Local energies of the cluster–Ising chain in a field

Each site n ∈ ℤ has a spin ½, with Pauli matrices Xₙ, Yₙ, Zₙ, and

H = Σₙ [−ZₙXₙ₊₁Zₙ₊₂ − ZₙZₙ₊₁ − Xₙ].

Bound the ground-state energy per site, e, by Barta's inequality with Jastrow functions.

Bounds are rounded outwards (lower ones down, upper ones and ⟨H⟩ up). Gaps come from the printed bounds.

No off-diagonal element in the z basis is positive. The ground state is then nonnegative, so for any ψ > 0, e is an average of the local energy Hψ/ψ per site over configurations, and at least its minimum.

For ψ = 1 the local energy is −3 on the repeated pattern ↑, −1 on ↑↓, −1/3 on ↑↑↓ and 0 on ↑↑↓↓, and a search of all patterns finds nothing lower than −3.

For ψ = Πₙ u^((1/2) ZₙZₙ₊₁), lowering Zₙ multiplies ψ by u^(−Zₙ₋₁ − Zₙ₊₁) (with the values before the move).

pattern | local energy | at u = 5/4
↑ | −1 − 2u⁻² | −2.2800
↑↓ | 1 − 2u² | −2.1250
↑↑↓ | 1/3 − (2/3)u² | −0.7083
↑↑↑↓ | −0.5(u⁻² + u²) | −1.1013

Each piece of the local energy depends on at most three consecutive spins, so a configuration is a path through overlapping words, and the lowest is a cycle. The table shows a few, including the lowest from a search of them all, the pattern ↑, so e ≥ −2.28. In units of 1/200, the pieces that depend on a word's last spin and on none later add up to −456 on ↑↑↑, 200 on ↑↑↓, −425 on ↑↓↑, −200 on ↑↓↓, −200 on ↓↑↑, −425 on ↓↑↓, 200 on ↓↓↑, −456 on ↓↓↓. Each is at least −456.

For ψ = Πₙ u^((1/2) ZₙZₙ₊₁) v^((1/2) ZₙZₙ₊₂), lowering Zₙ multiplies ψ by u^(−Zₙ₋₁ − Zₙ₊₁) v^(−Zₙ₋₂ − Zₙ₊₂).

pattern | local energy | at u = 11/8, v = 6/5
↑ | −1 − 2u⁻²v⁻² | −1.7346
↑↓ | 1 − 2u²v⁻² | −1.6259
↑↑↓ | 1/3 − (2/3)u²v² | −1.4817
↑↑↑↓ | −0.5(u⁻²v² + u²v²) | −1.7421

With words of five spins, the search finds no cycle below the pattern ↑↑↑↓, so e ≥ −1.7421.

A matrix-product state of bond dimension 16 gives e ≤ −1.6776. Each row below optimizes one factor for every product of z components of its type and of even degree. The factors printed above were simplified, so a row of the same type can do better. A gap is the distance to −1.6776 as a fraction of |e| ≈ 1.6776.

products | factors | e ≥ | gap | some lowest patterns | ⟨H⟩ in ψ | time
pairs, distance ≤ 1 | 1 | −2.237 | 33% | ↑, ↑↓ | −1.180 | 0.02 s
pairs, distance ≤ 2 | 2 | −1.733 | 3.3% | ↑, ↑↓, ↑↑↑↓ | −1.387 | 0.01 s
pairs, distance ≤ 3 | 3 | −1.733 | 3.3% | ↑, ↑↓, ↑↑↑↓ | −1.400 | 0.01 s
pairs, distance ≤ 4 | 4 | −1.716 | 2.3% | ↑, ↑↓, ↑↑↓ | −1.377 | 0.02 s
pairs, distance ≤ 5 | 5 | −1.716 | 2.3% | ↑, ↑↓, ↑↑↓ | −1.378 | 0.02 s
pairs, distance ≤ 6 | 6 | −1.715 | 2.2% | ↑, ↑↓, ↑↓↑↓↓ | not computed | 0.09 s
degree ≤ 4, distance ≤ 5 | 15 | −1.689 | 0.68% | ↑, ↑↓, ↑↑↓ | −1.484 | 0.08 s
degree ≤ 4, distance ≤ 6 | 26 | −1.6802 | 0.15% | ↑, ↑↓, ↑↑↑↓ | not computed | 0.4 s

So local energies and that state give −1.6802 ≤ e ≤ −1.6776. The lower bound comes from the optimized factors of the row “degree ≤ 4, distance ≤ 6”, by a separate certificate that is not printed. For comparison, locally translation-invariant density matrices on six spins give e ≥ −1.689 (0.09 s), a gap of 0.0114, which is 4.4 times wider than the 0.0026 of local energies.